Using the spin of an open shell in a 2-RDM bound: 5 electrons in 5 orbitals of AsN⁺ at 2.15 Å

AsN⁺, with its nuclei 2.15 Å apart along z. We keep 5 electrons in 5 localized ROHF/def2-TZVP orbitals of the doublet, and freeze the other 34. Filled in the mean field: 1 = πx(As–N), 2 = πy(As–N). Half filled: 3 = σ(As–N). Empty: 4 = πx*(As–N), 5 = πy*(As–N).

H = Σ h_pq E_pq + ½ Σ (pq|rs)(E_pq E_rs − δ_qr E_ps), where E_pq = a_p†a_q + b_p†b_q, and a and b annihilate up and down electrons. Our bounds are for this finite model, defined by these rounded integrals, with h_pq = h_qp, (pq|rs) = (qp|rs) = (rs|pq) and all others zero. All energies are in millihartree.
h11 = −2197, h22 = −2197, h33 = −2473, h44 = −1977, h55 = −1977, h14 = 404, h25 = 404
(11|11) = 411, (11|22) = 379, (11|33) = 428, (11|44) = 380, (11|55) = 351, (22|22) = 411, (22|33) = 428, (22|44) = 351, (22|55) = 380, (33|33) = 566, (33|44) = 386, (33|55) = 386, (44|44) = 374, (44|55) = 343, (55|55) = 374
(12|12) = 16, (13|13) = 21, (14|14) = 151, (15|15) = 13, (23|23) = 21, (24|24) = 13, (25|25) = 151, (34|34) = 17, (35|35) = 17, (45|45) = 16
(11|14) = −97, (11|25) = −86, (22|14) = −86, (22|25) = −97, (33|14) = −146, (33|25) = −146, (44|14) = −51, (44|25) = −49, (55|14) = −49, (55|25) = −51
(12|15) = −5, (12|24) = −5, (12|45) = 14, (13|34) = −12, (14|25) = 125, (15|24) = 13, (15|45) = −1, (23|35) = −12, (24|45) = −1

How cheaply can we narrow the window on the energy E of the lowest doublet, and how much comes from its spin alone? The variational 2-RDM (two-electron reduced density matrix) lower bound, or bootstrap, is a semidefinite program. Its unknowns are the one- and two-body moments (expectation values), and it minimizes ⟨H⟩ under conditions that the true state meets. The moments that it finds, the minimizer, need not be those of any state. They can be taken real, and averaged over spin rotations and the changes of orbitals' signs that leave H unchanged. For an open shell, averaging over rotations makes the program smaller but the bound weaker. We start with the sum rules ⟨N⟩ = 5, ⟨E_pq N⟩ = 5⟨E_pq⟩ and ⟨S²⟩ = ¾, and with ⟨O†O⟩ ≥ 0 for every O that removes two electrons (the P condition), adds two (Q) or moves one (G). Our plan from the start is to take the state with Sz = S in place of the average over rotations. In the first step we compare that with some cheap conditions, and then we set a target for the gap. At each later step we try further conditions, going on to larger ones, up to a limit, if none gains much. We shortlist them by their results, and from that list keep the cheapest that meets the target, or else the cheapest that gains at least two thirds as much as the best.

For orbital 1, say, α1 = a1†a1, β1 = b1†b1, α1′ = 1 − α1, n1 = E11, m1 = 2 − n1, q1 = n1 − 1, S1 is its spin, and z1, s1 and d1 project on zero, single and double occupation. A configuration lists the number of electrons in each orbital. The upper bound comes from a trial state, here the lowest doublet eigenvector, at −7470.89. Its main configurations, with their weights rounded down, are 22100 51.2%, 02120 10.1%, 20102 10.1%, 11111 8.8%, 12110 6.2%, 21101 6.2%. Numbers are computed in floating point unless they are called proved. Proved bounds are rounded outwards. Unproved energies and gains can be off by 1 in their last digit, as we round them so that they add up. Working uses the printed numbers, an expectation value given without working uses the unrounded moments, and a 0 may be a small number rounded.

Step 1. P, Q and G give −7486.31, which leaves a gap of 15.42. We show a few of the moments, rounded, in units of 10⁻³. We mostly pick ones that differ a lot from the trial state's, or that a test below depends on.
moment | meaning | trial state | minimizer
n5 | electrons in πy*(As–N) | 478 | 417
m1m2 | holes in πx(As–N) times holes in πy(As–N) | 303 | 149
S2·S5 | spin correlation of πy(As–N) and πy*(As–N) | 30 | −15
S3·S4 | spin correlation of σ(As–N) and πx*(As–N) | −50 | 0
S3·S5 | spin correlation of σ(As–N) and πy*(As–N) | −50 | 0
E41² | a pair from πx(As–N) to πx*(As–N) | −643 | −685
E51E42 | electrons from πx(As–N) to πy*(As–N) and from πy(As–N) to πx*(As–N) | −417 | −125
Against the trial state, the minimizer changes the terms of H that move no electrons by +19.8. Among the others, it saves most on moving two electrons from πx(As–N) and πy(As–N) to πx*(As–N) and πy*(As–N) (−57.0).

In this step we search separately for inequalities that involve the total spin, and reserve up to two numbered tests for them, even if other kinds of test promise more. To find the other numbered tests, we scan thousands of simple inequalities and equations at the minimizer, and pick a few that it breaks, favouring short ones with a large estimated gain. For contrast, we sometimes add one that it meets.

(1) While σ(As–N) holds one electron, the other orbitals have spin 0 or 1, to make ½ in all. Then S3·S = ½(S² + S3² − (S − S3)²) is ¾ or −¼. So S3·S ≤ ¾ s3.
⟨S3·S⟩ = ⟨¾ s3 + S1·S3 + S2·S3 + S3·S4 + S3·S5⟩ = ¾(942) + 11 + 11 + 0 + 0 = 728.5
⟨¾ s3 − S3·S⟩ = ¾(942) − 728.5 = −22, which is impossible. The trial state gives 153. Mixing in 22/175 ≈ 13% of the trial state would repair it, so alone it can close at most that much of the gap.

(2) An odd number of electrons in πx(As–N), πy(As–N) and πy*(As–N) leaves a net spin. With Y = m1 + m2 − n5 − 1 and T = S1 + S2 − S5, Y + 2Tz is odd, so its square is at least 1, and averaging over rotations gives 3Y² + 4T² ≥ 3.
⟨Y²⟩ = ⟨1 − m1 − m2 + 3 n5 + 2 z1 + 2 z2 + 2 d5 + 2 m1m2 − 2 m1n5 − 2 m2n5⟩ = 1000 − 446 − 446 + 3(417) + 2(169) + 2(169) + 2(167) + 2(149) − 2(195) − 2(751) = 775
⟨T²⟩ = ⟨¾ s1 + ¾ s2 + ¾ s5 + 2 S1·S2 − 2 S1·S5 − 2 S2·S5⟩ = ¾(108) + ¾(108) + ¾(84) + 2(−76) − 2(12) − 2(−15) = 79
⟨3Y² + 4T² − 3⟩ = 3(775) + 4(79) − 3000 = −359, which is impossible. The trial state gives 390.

Erdahl's T1 condition is ⟨O†O + OO†⟩ ≥ 0 for any sum O of products of three annihilators. The three-body terms cancel.
(3) This tests the amplitude for moving an electron from πy(As–N) to πy*(As–N) with the T1 operators u = a2b3a5, v = a2b2a3 and w = a3a5b5, writing (u,v) for ⟨u†v + vu†⟩.
(u,u) = ⟨α2β3α5 + α2′β3′α5′⟩ = ⟨¼ m2 + ¼ n5 − ¼ m2q3 − ¼ m2n5 + ¼ q3n5 − ⅓ S2·S3 + ⅓ S2·S5 − ⅓ S3·S5⟩ = ¼(446) + ¼(417) − ¼(−13) − ¼(751) + ¼(−42) − ⅓(11) + ⅓(−15) − ⅓(0) ≈ 12.1
(v,v) = ⟨α2β2α3 + α2′β2′α3′⟩ = ⟨½ − ½ m2 + ½ q3 + z2 − ½ m2q3⟩ = 500 − ½(446) + ½(57) + 169 − ½(−13) = 481
(w,w) = ⟨α3α5β5 + α3′α5′β5′⟩ = ⟨½ − ½ q3 − ½ n5 + d5 + ½ q3n5⟩ = 500 − ½(57) − ½(417) + 167 + ½(−42) = 409
(u,v) = ⟨a5†b3†b2a3⟩ = ⟨⅙ E52 + ⅙ E52q3 + ⅓ E32E53⟩ = ⅙(7) + ⅙(14) + ⅓(371) ≈ 127
(u,w) = ⟨−a3†b5†b3a2⟩ = ⟨−⅙ E52 − ⅙ E52q3 − ⅓ E32E53⟩ = −⅙(7) − ⅙(14) − ⅓(371) ≈ −127
(v,w) = ⟨a5†b5†b2a2⟩ = ⟨½ E52²⟩ = ½(−685) = −342.5
For O = 5u − v + w, (O,O) = 25(12.1) + 481 + 409 − 10(127) + 10(−127) − 2(−342.5) = −662.5, which is impossible. The trial state gives 317. So alone it can close at most 662.5/979.5 ≈ 68% of the gap.

T2 is like T1, but for products of a creator followed by two annihilators. Braces limit O to some orbitals. Three sets in braces give the orbitals for each of O's three factors. Doublet or quartet limits O to that spin. We can ask that a few orbitals have a positive reduced density matrix, with only the electron numbers and spins that the other orbitals can complete. Its higher moments are new unknowns, shared with any other condition on those orbitals.
A condition's cost is its number of Lagrange multipliers: one for an equation or inequality, and r(r + 1)/2 for each spin block with r rows, which makes 1000 for P, Q and G. Its least eigenvalue is that of its matrix at the current minimizer, in the moments' units, with a row for each distinct product of operators. Its gain is the rise in the bound when we add it and solve again. A density matrix has a row for each allowed state. Higher moments are chosen to make the least eigenvalue as large as possible, even where kept conditions share them.
Instead of averaging over rotations, we can take the member |ψ⟩ of the multiplet with Sz = S. Its up and down moments are then separate unknowns, the sum rules say that N↑ − 3, N↓ − 2 and S₊ = Σ a_p†b_p annihilate it, and each block has one change in Sz instead of one spin.
To search for good orbitals for a type of condition, we estimate the gains of many choices, solve with up to three of the most promising, and list the best. Other candidates may just take the orbitals of a numbered test. In all we solve with 17 conditions, and list 11.
condition | cost | least eigenvalue | gain
(1) alone | 1 | – | 0.09
(3) alone | 1 | – | 0.83
(1) for every choice of orbitals | 5 | – | 0.09
(2) for every choice of orbitals | 30 | – | 0.21
quartet T2 on {1,4,5} | 45 | −21 | 0.22
density matrix of {2,3,5} | 103 | −5.3 | 1.73
density matrix of {1,2,5} | 103 | −1.5 | 0.37
quartet T2 on {1,4,5}†{1,4,5}{2,4,5} | 171 | −26 | 1.01
T2 on {2,3,5} | 423 | −65 | 0.87
T2 on {1,2,4,5}†{3}{1,2,4,5} | 664 | −65 | 4.00
P, Q and G for Sz = S | 2795 | – | 5.81
Taking Sz = S gains most in this table, but we put a low cap on the others' cost. Adding all of T1 instead would gain 4.98 at a cost of 875. As planned, we take Sz = S from now on, and the gap falls to 9.61. We set a target of 0.7.

Step 2. The unit is now 10⁻⁴.
moment | meaning | trial state | minimizer
q3 | excess electrons in σ(As–N) | 0 | 574
s3 | σ(As–N) singly occupied | 10000 | 9416
α1 − β1 | spin density of πx(As–N) | 671 | 795
α3 − β3 | spin density of σ(As–N) | 7958 | 7721
E51E42 | electrons from πx(As–N) to πy*(As–N) and from πy(As–N) to πx*(As–N) | −4167 | −1144

The negative eigenvalues of the whole T1 matrix, over spin orbitals, add up to −4581 in those units, with most weight on products of the orbitals 124 (15%), 125 (15%), 145 (8%) and 245 (8%). Those of T2 add up to −20726, led by 4†14 (5%), 5†25 (5%), 4†25 (4%) and 5†14 (4%).

(4) In a doublet, the spins of πy(As–N) and πx*(As–N) are correlated equally along every axis, since S2·S4 − 3 S2z S4z has spin 2, which can't couple ½ to ½.
⟨S2·S4 − 3 S2z S4z⟩ = ⟨½ α2′α4 − ½ β2′α4 − ½ α2′β4 − a2†b4†b2a4 + ½ β2′β4⟩ = ½(599) − ½(898) − ½(582) − (−67) + ½(353) = −197, which is impossible.

(5) W = S3·S5 − 3 S1·S5 vanishes unless πy*(As–N) has an unpaired electron. If only orbital 3 has one too, W ≥ −¾, and if only 1 has, W ≥ −¾. If both have, W is −½ in the quartet and ½ ± ½√13 in the doublets. So, rounding down, W ≥ −(11/8) s5.
⟨(11/8) s5 + S3·S5 − 3 S1·S5⟩ = (11/8)(1273) + (−361) − 3(199) ≈ 792, so it holds. The trial state gives 2284.

(6) X = β1′ + β2′ + α3 − α1′ − 1 takes integer values, so X(X − 1) ≥ 0.
⟨½X(X − 1)⟩ = ⟨1 + 2 α1′ − β1′ − β2′ − α3 − α1′β1′ − α1′β2′ + β1′β2′ − α1′α3 + β1′α3 + β2′α3⟩ = 10000 + 2(1887) − 2683 − 2683 − 9148 − 1469 − 733 + 353 − 1801 + 2075 + 2075 = −240, which is impossible. The trial state gives 102.

Spin-resolved P, Q and G count only the part of O|ψ⟩ whose spin equals its Sz = M ≥ 0. With O′ = [S₊, O] and O″ = [S₊, O′], its squared norm is ⟨O†O⟩ − ⟨O′†O′⟩/(2M + 2) + ⟨O″†O″⟩/(2(2M + 2)(2M + 3)). The quadrupole sum rules say that all two-body operators of spin 2 have zero expectation in a doublet.
We solve with 13 conditions, and list 10.
condition | cost | least eigenvalue | gain
quadrupole sum rules | 55 | – | 0.42
(6) for every choice of orbitals | 60 | – | 0.16
(5) for every choice of orbitals | 60 | – | 0.00
T1 on {2,3,5} | 92 | −144 | 0.22
T2 on {1,4}†{2,5}{2,5} | 116 | −320 | 0.85
density matrix of {1,2,3} | 205 | – | 0.30
spin-resolved Q | 380 | −780 | 0.46
spin-resolved P | 380 | −791 | 0.35
T1 on {1,2}{1,2,5}{2,4,5} | 440 | −319 | 1.87
spin-resolved G | 1600 | −692 | 0.92
We keep T1 on {1,2}{1,2,5}{2,4,5}, and the gap falls to 7.74.

Step 3.
moment | meaning | trial state | minimizer
q3 | excess electrons in σ(As–N) | 0 | 721
s3 | σ(As–N) singly occupied | 10000 | 9246
α1 − β1 | spin density of πx(As–N) | 671 | 850
α3 − β3 | spin density of σ(As–N) | 7958 | 7620
E51E42 | electrons from πx(As–N) to πy*(As–N) and from πy(As–N) to πx*(As–N) | −4167 | −2248

The negative eigenvalues of T1 add up to −974, led by 124 (12%), 134 (11%), 125 (9%) and 114 (9%). Those of T2 add up to −6348, led by 4†14 (7%), 5†25 (6%), 5†14 (4%) and 1†14 (4%).

(7) In a doublet, the spins of πy(As–N) and πy*(As–N) are correlated equally along every axis, since 3 S2z S5z − S2·S5 has spin 2, which can't couple ½ to ½.
⟨3 S2z S5z − S2·S5⟩ = ⟨−½ α2′α5 + ½ β2′α5 + ½ α2′β5 + a2†b5†b2a5 − ½ β2′β5⟩ = −½(1850) + ½(2082) + ½(1580) + (−88) − ½(1964) = −164, which is impossible.

We solve with 23 conditions, and list 12. From a long list like this one we also drop some at random, but never the best of all.
condition | cost | least eigenvalue | gain
quadrupole sum rules | 55 | – | 0.21
T1 on {1,2,4} | 92 | −51 | 0.15
density matrix of {1,4,5} | 205 | – | 0.50
spin-resolved Q | 380 | −542 | 0.24
spin-resolved P | 380 | −636 | 0.18
T1 on {1,2,4,5} | 620 | −124 | 0.39
density matrices of {1,2,4}, {1,2,5}, {1,4,5} and {2,4,5} | 820 | – | 1.39
T2 on {2,4,5}†{1,4,5}{1,4,5} | 1422 | −159 | 0.54
spin-resolved G | 1600 | −514 | 0.54
T2 on {1,2,4,5}†{1,4}{1,2,4} | 2136 | −159 | 0.64
all of T1 | 2660 | −131 | 0.74
T2 on {1,2,4,5} | 8432 | −215 | 2.64
We keep T2 on {1,2,4,5}, and the gap falls to 5.10.

Step 4.
moment | meaning | trial state | minimizer
q3 | excess electrons in σ(As–N) | 0 | 709
s3 | σ(As–N) singly occupied | 10000 | 9270
α2 − β2 | spin density of πy(As–N) | 671 | 935
α3 − β3 | spin density of σ(As–N) | 7958 | 7493
E51E42 | electrons from πx(As–N) to πy*(As–N) and from πy(As–N) to πx*(As–N) | −4167 | −3014
Against the trial state, the minimizer changes the terms of H that move no electrons by +2.0. Among the others, it saves most on moving two electrons from πx(As–N) and πy(As–N) to πx*(As–N) and πy*(As–N) (−19.7).

The negative eigenvalues of T1 add up to −559, led by 335 (16%), 334 (14%), 345 (11%) and 124 (10%). Those of T2 add up to −1362, led by 5†35 (8%), 4†34 (8%), 2†34 (5%) and 5†25 (4%).

(8) In a doublet, the spins of πx(As–N) and πy(As–N) are correlated equally along every axis, since S1·S2 − 3 S1z S2z has spin 2, which can't couple ½ to ½.
⟨S1·S2 − 3 S1z S2z⟩ = ⟨−½ α1′α2′ + ½ β1′α2′ + ½ α1′β2′ − a1†b2†b1a2 − ½ β1′β2′⟩ = −½(311) + ½(882) + ½(897) − 459 − ½(721) = −85.5, which is impossible.

We solve with 13 conditions, and list 11.
condition | cost | least eigenvalue | gain
quadrupole sum rules | 55 | – | 0.32
spin-resolved P | 380 | −197 | 0.08
spin-resolved Q | 380 | −166 | 0.14
density matrices of {1,2,4}, {1,2,5}, {1,4,5} and {2,4,5} | 820 | – | 0.31
density matrices of {1,2,3}, {1,2,4}, {1,3,4} and {2,3,5} | 820 | – | 0.94
spin-resolved G | 1600 | −141 | 0.33
all of T1 | 2660 | −106 | 0.19
T2 on {2,3,4,5}†{2,3,5}{2,3,4,5} | 7740 | −57 | 0.04
T2 on {1,2,3,4,5}†{3,5}{1,2,3,4} | 13470 | −137 | 0.49
T2 on {1,2,4,5}†{1,2,3,4,5}{1,2,3,4,5} | 21380 | −96 | 0.48
all of T2 | 33350 | −143 | 1.56
The last addition has raised the gain of the quadrupole sum rules from 0.21 to 0.32. We keep all of T2, and the gap falls to 3.54.

We stop here, as the conditions have grown too costly.

T2′ extends T2 by letting each of its two squares add its own single annihilators, on any of the same orbitals, to O.
The bound falls short of the target. All three spin-resolved conditions and the quadrupole sum rules, in place of our additions, would leave 8.19. Leaving out each addition in turn would lose 0.00, 0.00 and 1.56. For comparison, P, Q and G for Sz = S would leave 7.00 with all of T1 at a cost of 2660, or 3.54 with all of T2′ at a cost of 36960.

For the conditions that we kept, the Lagrange multipliers write H as a constant plus terms with nonnegative expectation values (a sum-of-squares certificate, too long to print). Rounding them and the trial state, checking in exact arithmetic and rounding the result outwards proves −7474.44 ≤ E ≤ −7470.89.
Evaluating the certificate in the trial state shows where the remaining gap is, rounded so as to add up: 0.58 in P, 0.12 in Q, 1.53 in G and 1.31 in all of T2. The other conditions have under 0.01 each.